Closed walks for free fermions on the infinite edge-decorated cubic lattice

Each site has one fermion mode, and the number of particles is free. Letters name the sites of a cell, subscripts give the cell's coordinates, and H is the sum of h over all translations. Enclose the ground-state energy per cell, e₀, for
  (a) h = (−2a₀₀₀†b₀₀₀ − 2a₀₀₀†c₀₀₀ − 2a₀₀₀†d₀₀₀ − b₀₀₀†a₁₀₀ − c₀₀₀†a₀₁₀ − d₀₀₀†a₀₀₁ + h.c.)
  (b) h = (−2a₀₀₀†b₀₀₀ − 2a₀₀₀†c₀₀₀ − 2a₀₀₀†d₀₀₀ − b₀₀₀†a₁₀₀ − c₀₀₀†a₀₁₀ − d₀₀₀†a₀₀₁ + h.c.) + a₀₀₀†a₀₀₀ − b₀₀₀†b₀₀₀ − c₀₀₀†c₀₀₀ − d₀₀₀†d₀₀₀
  (c) h = (−2a₀₀₀†b₀₀₀ − 2a₀₀₀†c₀₀₀ − 2a₀₀₀†d₀₀₀ − b₀₀₀†a₁₀₀ − c₀₀₀†a₀₁₀ − d₀₀₀†a₀₀₁ + h.c.) − a₀₀₀†a₀₀₀ + b₀₀₀†b₀₀₀ + c₀₀₀†c₀₀₀ + d₀₀₀†d₀₀₀

Bounds, including intermediate ones, are rounded outwards (lower ones down, upper ones up). Percentages come from the rounded numbers as printed.

(a) Let T be the one-particle matrix, with traces per cell. Filling its negative levels gives e₀ = (tr T − S)/2, with S = tr |T|. S is bounded through the traces of powers of T, which are sums over closed walks. Here tr T = 0. Applied to each site's unit vector, T, T² and T³ give the nonzero amplitudes (with × marking repeats)
  site a: {−2 ×3, −1 ×3}, {2 ×6, 15}, {−32 ×3, −19 ×3, −4 ×15, −2 ×15}
  site b (and c, d, in another order): {−2, −1}, {1 ×2, 2 ×6, 4 ×2, 5}, {−32, −19, −4 ×5, −2 ×5}
Their squared norms add up to tr T² = 15 + 3·5 = 30, tr T⁴ = 249 + 3·83 = 498 and tr T⁶ = 4455 + 3·1485 = 8910. By Hölder's inequality, √((tr T²)³/tr T⁴) ≤ S ≤ √(n tr T²) for n sites. That is √(30³/498) ≤ S ≤ √(4·30), or 7.3632 ≤ S ≤ 10.9545.

By the rows' sums of absolute values, every level has a size x between 0 and 9. Sum over the levels a polynomial that is nonnegative there, and whose only odd power is x:
  (2x − 5)²(9 − x)(x + 14) = −4x⁴ + 579x² − 2645x + 3150, so S ≤ (−4·498 + 579·30 + 3150·4)/2645 ≤ 10.5777
  (x² − 5x + 4)²(x² + 10x + 29) = x⁶ − 38x⁴ + 573x² − 1000x + 464, so S ≤ (8910 − 38·498 + 573·30 + 464·4)/1000 = 9.032
Finally, e₀ = −S/2.

Hence −4.516 ≤ e₀ ≤ −3.6816, a gap of 23% of the upper bound's depth below the spectrum's mean (at 0). A grid of wavevectors gives −3.82 (uncertified).

(b) Here tr T = −2. Applied to each site's unit vector, T, T² and T³ give the nonzero amplitudes
  site a: {−2 ×3, −1 ×3, 1}, {2 ×6, 16}, {−34 ×3, −20 ×3, −4 ×15, −2 ×15, 2 ×6, 16}
  site b (and c, d): {−2, −1 ×2}, {1 ×2, 2 ×6, 4 ×2, 6}, {−34, −20, −6, −4 ×7, −2 ×11, −1 ×2}
So tr T² = 16 + 3·6 = 34, tr T⁴ = 280 + 3·94 = 562 and tr T⁶ = 5248 + 3·1750 = 10498. By Hölder's inequality, √(34³/562) ≤ S ≤ √(4·34), or 8.3627 ≤ S ≤ 11.6620.

Now x ≤ 10:
  (x − 3)²(10 − x)(x + 16) = −x⁴ + 187x² − 1014x + 1440, so S ≤ (−562 + 187·34 + 1440·4)/1014 = 1926/169 ≤ 11.3965
  (x² − 6x + 7)²(x² + 12x + 43) = x⁶ − 51x⁴ + 1191x² − 3024x + 2107, so S ≤ (10498 − 51·562 + 1191·34 + 2107·4)/3024 = 2197/216 ≤ 10.1713
Finally, e₀ = (−2 − S)/2.

Hence −6.0857 ≤ e₀ ≤ −5.1813, a gap of 22% of the upper bound's depth below the spectrum's mean (at −1). A grid of wavevectors gives −5.95.

(c) Here tr T = 2. Applied to each site's unit vector, T, T² and T³ give the nonzero amplitudes
  site a: {−2 ×3, −1 ×4}, {2 ×6, 16}, {−34 ×3, −20 ×3, −16, −4 ×15, −2 ×21}
  site b (and c, d): {−2, −1, 1}, {1 ×2, 2 ×6, 4 ×2, 6}, {−34, −20, −4 ×5, −2 ×5, 1 ×2, 2 ×6, 4 ×2, 6}
So tr T² = 16 + 3·6 = 34, tr T⁴ = 280 + 3·94 = 562 and tr T⁶ = 5248 + 3·1750 = 10498. By Hölder's inequality, √(34³/562) ≤ S ≤ √(4·34), or 8.3627 ≤ S ≤ 11.6620.

Now x ≤ 10:
  (x − 3)²(10 − x)(x + 16) = −x⁴ + 187x² − 1014x + 1440, so S ≤ (−562 + 187·34 + 1440·4)/1014 = 1926/169 ≤ 11.3965
  (x² − 6x + 7)²(x² + 12x + 43) = x⁶ − 51x⁴ + 1191x² − 3024x + 2107, so S ≤ (10498 − 51·562 + 1191·34 + 2107·4)/3024 = 2197/216 ≤ 10.1713
Finally, e₀ = (2 − S)/2.

Hence −4.0857 ≤ e₀ ≤ −3.1813, a gap of 22% of the upper bound's depth below the spectrum's mean (at 1). A grid of wavevectors gives −3.95.